Diffusion coefficient of a two-lane exclusion process

Each site of an infinite chain is a rung, with no particle (0), one in the upper (U) or lower (L) lane, or both (2). Strings of adjacent sites change at these rates:
U0 ⇌ 0U: 1 both ways
UL ⇌ 02: 1/2 both ways
20 ⇌ LU: 1/2 both ways
2L ⇌ L2: 1/4 both ways
L0 ⇌ 0L: 1 both ways
LU ⇌ 02: 1/2 both ways
20 ⇌ UL: 1/2 both ways
2U ⇌ U2: 1/4 both ways
U ⇌ L: 1 forward, 2 back
In equilibrium the sites are independent, and 0, U, L, 2 have probabilities 1/6, 1/3, 1/6, 1/3. Particles are conserved, so there is no gap: if nothing else is conserved, hydrodynamics predicts that a wave of small wave number k relaxes at the rate Dk². Bound the Green–Kubo coefficient D.

Bounds are rounded outwards (lower ones down, upper ones up). Percentages come from the printed bounds, and the one after “at least” is rounded down.

The density is 7/6, and the particle number's variance per site is χ = 17/36. By the Varadhan–Spohn formula, Dχ is the infimum of ΣPc(d + δG)². The sum is over the forward moves, of probability P, rate c and particle displacement d, and δG is the change in any weighted count G of local patterns. G = 0 gives Dχ ≤ (1/18) + (1/18)(1/2) + (1/18)(1/2) + (1/18)(1/4) + (1/36) + (1/18)(1/2) + (1/18)(1/2) + (1/9)(1/4) = 17/72, so D ≤ 1/2.

Upper bounds. Let N count a pattern, with * for any site. Scaling one count optimally removes b²/A, where b = ΣPc·d·δG and A = ΣPc·δG². For G = N(2U) − N(U2), the flux Pc splits by (d, δG), apart from (0, 0), as (0, −1): 2/27, (0, 1): 2/27, (1, −2): 1/108, (1, −1): 4/81, (1, 0): 13/108, (1, 1): 1/18, (1, 2): 1/648. The distinct gains from a pattern of up to 2 sites that contains no 0, alone or less its mirror image:
G | b | A | D ≤
N(U2) | 1/216 | 13/72 | 0.4998
N(L2) | 1/432 | 205/1296 | 0.5000
N(2U) − N(U2) | −1/108 | 8/27 | 0.4994
N(2L) − N(L2) | −1/216 | 329/1296 | 0.4999
Together, N(2U) − N(U2) and N(2L) − N(L2) have A = [[384,−254], [−254,329]]/1296 and b = (−1/108, −1/216). The weights −A⁻¹b = (0.0885, 0.0866) remove b·A⁻¹b, and give D ≤ 0.4975.

Lower bounds. Take other reversible rates a, of either sign, on the same moves, such that forward minus backward rates in a window equal h(window less its last site) − h(window less its first). Then ΣPa·δG = 0 for every G, and Cauchy–Schwarz gives Dχ ≥ (ΣPad)²/Σ(Pa²/c).
With each rule padded to 2 sites (an odd extra site goes on the right), take a = 8 for U0→0U, 5 for UL→02, 5 for 20→LU, 2 for 2L→L2, 8 for L0→0L, 5 for LU→02, 5 for 20→UL, 2 for 2U→U2, and otherwise 0. Then h = 8[U] + 8[L] + 10[2], where brackets test a pattern. So Dχ ≥ (19/9)²/(172/9), and D ≥ 361/731.

Optimizing over all patterns, or all such rates, within a window:
sites | independent choices of a | D ≥ | D ≤ | seconds
2 | 4 | 0.4941 | 0.49742 | <0.01
3 | 10 | 0.4941 | 0.49722 | 0.07
4 | 51 | 0.49695 | 0.49720 | 1
5 | 192 | 0.49705 | – | 2

So 0.49705 ≤ D ≤ 0.49720, a width of 0.030% of the upper bound. The uncorrelated estimate G = 0 is too high by at least 0.56%. With the same rates at other densities (a on 4 sites, G on 3):
density | bound from G = 0 | D ≥ | D ≤
31/110 | 0.8739 | 0.8729 | 0.8731
13/20 | 0.7106 | 0.7077 | 0.7081
45/28 | 0.3519 | 0.3507 | 0.3509
351/190 | 0.2861 | 0.2859 | 0.2860